The electric field gradient at N1 in pyrazinium from energy bounds alone

Pyrazinium, C₄H₅N₂⁺, is the planar ring NH–CH–CH–N–CH–CH, numbered 1 to 6 in that order. The ring atoms lie on a circle in the yz plane, with z pointing from its centre to N1 and numbers increasing from +z towards +y, and outside bonds are radial. Its bonds, and their symmetric copies, are N1–C2 = 1.34, C2–C3 = 1.40, C3–N4 = 1.33, N–H = 1.01 and C–H = 1.09 Å. Ĥ is the Coulomb Hamiltonian of 6 π electrons (36 more are frozen) in 6 orbitals: π₁² π₂² π₃² of Hartree–Fock (RHF) in cc-pVDZ, and the 3 virtual π combinations closest to the STO-3G space. Its rounded integrals define a finite-basis problem, not the continuum one. Energies are in mEh, with totals counted from E(RHF) = −263.053 Eh. The Fock levels are π₁ −824 (48% on N1), π₂ −671 (42% on N4), π₃ −569 (27% each on C2 and C6), π₄ −73 (29% on N4), π₅ −3 (27% each on C3 and C5) and π₆ 200. Percentages are uncertified weights of orbitals on atoms and, below, of vectors in excitations i → a of the RHF determinant (only the largest are listed).

ψ is the lowest of 95 ¹A₁ states (in C₂v), and A is the electric field gradient at N1, Σq(3x² − r²)/r⁵ over all other charges q, about that nucleus (in a.u.). Operators are projected on these states. Enclose ⟨A⟩ in ψ from the concavity of the lowest energy of Ĥ + λA, using a sharp floor under the second level and these trial states, found anew at each λ in fixed orbitals: configuration interaction truncated by excitation rank. Bounds are rounded outwards. Widths are taken from the printed bounds; other table entries, intermediate steps and diagnostics use unrounded values.

As exceptions, the worked example's bounds on ⟨A⟩, its δ, each λ* and ratios quoted in the text come from the printed numbers. The Ritz bound U is rounded up, and Temple's L down.

Shell by shell, RHF gives 2.6146 (nuclei and frozen electrons) − 2×0.9344 (π₁) − 2×0.4594 (π₂) + 2×0.0128 (π₃) ≈ −0.147. A's spectrum lies between A₋ = −2.53 and A₊ = 2.72. With ψ as a trial state, the lowest ¹A₁ level of Ĥ + λ(A + 0.1) obeys E₀(λ) ≤ E₀(0) + λ(⟨A⟩ + 0.1). So ⟨A⟩ is enclosed by a Ritz bound U ≥ E₀(0) and Temple's L = E − σ²/(β − E) ≤ E₀(±λ), where E and σ are a trial state's mean energy and spread. β is the second level (at λ = 0, 34% π₃ → π₅) rounded down, and is proved by an untimed Cholesky factorization after lifting the lowest state. λ is in mEh per a.u.

CISDT (64 functions) has U = −69.4. At λ = 50, L = −80.40 − 62.000²/(231 + 80.40) ≈ −92.8, so ⟨A⟩ ≥ −0.1 + (−92.8 + 69.4)/50 ≈ −0.6. At λ = −50, L = −83.96 − 71.924²/(290 + 83.96) ≈ −97.8, so ⟨A⟩ ≤ −0.1 + (−69.4 + 97.8)/50 ≈ 0.5.
λ | E | σ | β | L | ⟨A⟩
−200 | −249.2 | 51.6 | 130 | −256.3 | ≤ 0.9
−100 | −120.6 | 65.8 | 265 | −131.8 | ≤ 0.6
−50 | −84.0 | 71.9 | 290 | −97.8 | ≤ 0.5
−20 | −72.4 | 72.3 | 286 | −87.0 | ≤ 0.8
−10 | −70.4 | 71.8 | 282 | −85.1 | ≤ 1.5
0 | −69.5 | 70.9 | 276 | −84.1 | –
10 | −69.5 | 69.6 | 270 | −83.9 | ≥ −1.6
20 | −70.6 | 68.1 | 262 | −84.6 | ≥ −0.9
50 | −80.4 | 62.0 | 231 | −92.8 | ≥ −0.6
100 | −118.4 | 51.5 | 160 | −128.0 | ≥ −0.7
200 | −261.1 | 59.2 | −30 | −276.3 | ≥ −1.2

Summed over excited states, the uncertified curvature −E₀″(0) is χ = 2×1.05²/418 (32% π₂ → π₄) + 2×0.433²/534 (19% π₂ → π₆) + 2×0.682²/606 (22% π₂ → π₆) + 2×0.537²/636 (20% π₁ → π₆) + … ≈ 0.00991. If the uncertainty δ = U − L(0) = 14.7 and χ stayed constant, ±λ would give a width of 2δ/λ + χλ, which is least, 1.1, at λ* = √(29.4/0.00991) ≈ 54. Of the actual 1.1, rounding aside, about 48% comes from curvature, 39% from the errors of L and the rest from the error of U.

For each trial space, trying round λ in a range set by λ*, the excitation gap and A's spread, and with the width in units of 0.103, the distance from RHF's −0.147 to the uncertified true −0.044:
trial | dimension | ms each | δ | λ* | best λ tried | lower | upper | width
RHF | 1 | <0.1 | 210 | 210 | ±100 | A₋ | A₊ | 51
CISD | 31 | <0.1 | 17 | 59 | ±50 | −0.8 | 0.6 | 14
CISDT | 64 | 0.2 | 15 | 54 | ±50 | −0.6 | 0.5 | 11
CISDTQ | 89 | 0.2 | 0.26 | 7.2 | ±10 | −0.12 | 0.04 | 1.6
CISDTQ5 | 94 | 0.2 | 0.24 | 7.0 | ±5 | −0.12 | 0.03 | 1.5

From CISDT to CISDTQ5, δ shrinks 62-fold and the width 7.3-fold. The RHF value, −0.147, is first excluded by CISDTQ, and CISDTQ5 proves that correlation in this space raises ⟨A⟩ by 0.02 to 0.18 a.u. The sign of ⟨A⟩ is left open. Of the uncertified shift, 0.103, changes of occupation (chiefly π₂ −0.076, π₃ −0.084, π₄ +0.084, π₅ +0.075 and π₆ +0.035) supply −0.016. The other 0.119 is off-diagonal, A_pq times the density matrix, with its largest terms from π₁–π₄ (2×0.915×0.0284 ≈ 0.052), π₂–π₄ (2×0.640×0.0308 ≈ 0.039) and π₄–π₆ (2×0.513×0.00829 ≈ 0.0085).